Building a superpotential for a Coulomb-plus-logarithmic potential for strangeonium, one function at a time

In the continuum in three dimensions, H = −2∇² + V(r), in GeV and GeV⁻¹, for two quarks of mass 0.5, with V(r) = −0.1/r + 0.6 ln r. Bound the lowest level E with ℓ = 2 and with ℓ = 4 by factorizing H. Errors are relative to the kinetic energy.

Bounds are rounded outwards (lower ones down, upper ones up). Errors come from the printed numbers, unless stated otherwise.

For ℓ = 2 and any φ(r), let A = d/dr − 3/r + φ. On reduced radial functions H = 2A†A + L, where L = V + 2(φ′ + 6φ/r − φ²), so E ≥ inf L (Barta), as A†A ≥ 0. If the solution of Au = 0 has a finite norm and energy, it gives the upper bound ⟨L⟩. Maximizing inf L is a convex problem. Of 27 candidate terms, each step adds the one that does best and can be rounded and proved in interval arithmetic, with near ties going to the shorter formula. A few of the others, picked by rank, are compared with it, using unrounded and uncertified optima. The tables give each step's bounds, L at a few radii, and the time to round and prove the lower bound. Errors are measured from the middle of the node count's interval.

1. Alone, a constant leaves an error of 14%. Using 1/(20 + r) instead would make it 1.7 times as large, and using e^(−0.05r) instead would make it 1.9 times as large. With φ = 0.4, L = 4.7/r − 0.32 + 0.6 ln r ≥ 1.515, tightest at r ≈ 7.8. Here u = r³ exp(−0.4r).
2. Adding 1/(10 + r) removes 99% of the error. That gain would be 99% as large with e^(−0.1r), 95% with r/√(100 + r²) and under 1% with 1/r. With φ = 0.74 − 6.435/(10 + r), L = 8.78/r − 1.0952 + 0.6 ln r − 77.22/(r(10 + r)) + 19.0476/(10 + r) − 69.94845/(10 + r)² ≥ 1.55575, tightest at r ≈ 4.8 and 10. Here u = r³ (10 + r)^(6.435) exp(−0.74r).
3. Adding r e^(−0.04r²) removes 56% of the error. That gain would be 93% as large with r e^(−0.05r), 25% with e^(−0.2r) and under 1% with 1/r. With φ = 0.75 − 6.634/(10 + r) + 0.0017r e^(−0.04r²), L = 8.9/r − 1.125 + 0.6 ln r + 0.0238e^(−0.04r²) − 0.0051r e^(−0.04r²) − 0.000272r²e^(−0.04r²) − 79.608/(r(10 + r)) + 19.902/(10 + r) − 0.00000578r²e^(−0.08r²) + 0.0451112r e^(−0.04r²)/(10 + r) − 74.751912/(10 + r)² ≥ 1.55607, tightest at r ≈ 6.2 and 11.
4. Adding r/(400 + r²) removes 68% of the error. That gain would be 77% as large with r e^(−0.0025r²). With φ = 0.83 − 7.51/(10 + r) + 0.001264r e^(−0.04r²) − 1.7987r/(400 + r²), φ′ = 7.51/(10 + r)² + 0.00005056(25 − 2r²)e^(−0.04r²) + 1.7987(20 + r)(r − 20)/(400 + r²)² and L ≥ 1.556238, tightest at r ≈ 3.7, 8.0 and 12.

A validated node count gives 1.556318225 < E < 1.556318227, with a kinetic energy near 0.306.
step | lower | error | upper | error | L(3) | L(5.8) | L(8.4) | L(12) | L(20) | time
1 | 1.515 | 14% | 1.5643 | 2.6% | 1.906 | 1.545 | 1.516 | 1.563 | 1.712 | 5 ms
2 | 1.55575 | 0.19% | 1.5563229 | 0.0015% | 1.56194 | 1.55601 | 1.55596 | 1.55619 | 1.5697 | 20 ms
3 | 1.55607 | 0.081% | 1.5563197 | 0.00048% | 1.55967 | 1.55609 | 1.55619 | 1.55609 | 1.56510 | 50 ms
4 | 1.556238 | 0.026% | 1.55631841 | 0.000060% | 1.556939 | 1.556362 | 1.556242 | 1.556240 | 1.55814 | 90 ms

Refitting without one term multiplies the final unrounded error by 30 (a constant), 25 (1/(10 + r)), 3.8 (r e^(−0.04r²)) and 3.1 (r/(400 + r²)). At step 4 the dual optimum (uncertified), the lowest-energy distribution that these terms can't rule out, puts probabilities 0.094, 0.635 and 0.271 at r ≈ 3.65, 7.80 and 12.3. Its ⟨r⟩ ≈ 8.63 and ⟨V⟩ ≈ 1.25 compare with the true 8.65 and 1.25.

For ℓ = 4, L = V + 2(φ′ + 10φ/r − φ²).

1. Alone, a constant leaves an error of 8.5%. Using 1/(50 + r) instead would make it 1.5 times as large, and using e^(−0.02r) instead would make it 1.6 times as large. With φ = 0.4, L = 7.9/r − 0.32 + 0.6 ln r ≥ 1.826, tightest at r ≈ 13. Here u = r⁵ exp(−0.4r).
2. Adding 1/(20 + r) removes 99% of the error. That gain would be 99% as large with r/√(400 + r²). With φ = 0.785 − 13.271/(20 + r), L = 15.6/r − 1.23245 + 0.6 ln r − 265.42/(r(20 + r)) + 41.67094/(20 + r) − 325.696882/(20 + r)² ≥ 1.85142, tightest at r ≈ 11 and 20. Here u = r⁵ (20 + r)^(13.271) exp(−0.785r).
3. Adding r e^(−0.04r²) removes 74% of the error. That gain would be 86% as large with r/√(25 + r²). With φ = 0.786 − 13.3195/(20 + r) − 0.0036r e^(−0.04r²), L = 15.62/r − 1.235592 + 0.6 ln r − 0.0792e^(−0.04r²) + 0.0113184r e^(−0.04r²) + 0.000576r²e^(−0.04r²) − 266.39/(r(20 + r)) + 41.876508/(20 + r) − 0.00002592r²e^(−0.08r²) − 0.1918008r e^(−0.04r²)/(20 + r) − 328.1791605/(20 + r)² ≥ 1.851654, tightest at r ≈ 6.8, 12 and 20.

A validated node count gives 1.851734549 < E < 1.851734550, with a kinetic energy near 0.304.
step | lower | error | upper | error | L(6) | L(10) | L(14) | L(17) | L(20) | time
1 | 1.826 | 8.5% | 1.8570 | 1.7% | 2.072 | 1.852 | 1.828 | 1.845 | 1.872 | 4 ms
2 | 1.85142 | 0.10% | 1.8517381 | 0.0012% | 1.8621 | 1.85151 | 1.85154 | 1.85149 | 1.85143 | 20 ms
3 | 1.851654 | 0.026% | 1.85173468 | 0.000043% | 1.852031 | 1.851738 | 1.851728 | 1.851724 | 1.851661 | 60 ms

At step 3 the dual optimum (uncertified), the lowest-energy distribution that these terms can't rule out, puts probabilities 0.04, 0.67 and 0.29 at r ≈ 6.73, 11.8 and 19.6. Its ⟨r⟩ ≈ 13.9 and ⟨V⟩ ≈ 1.55 compare with the true 13.8 and 1.55.

These factorizations alone put the excitation energy between 0.29533 and 0.29550.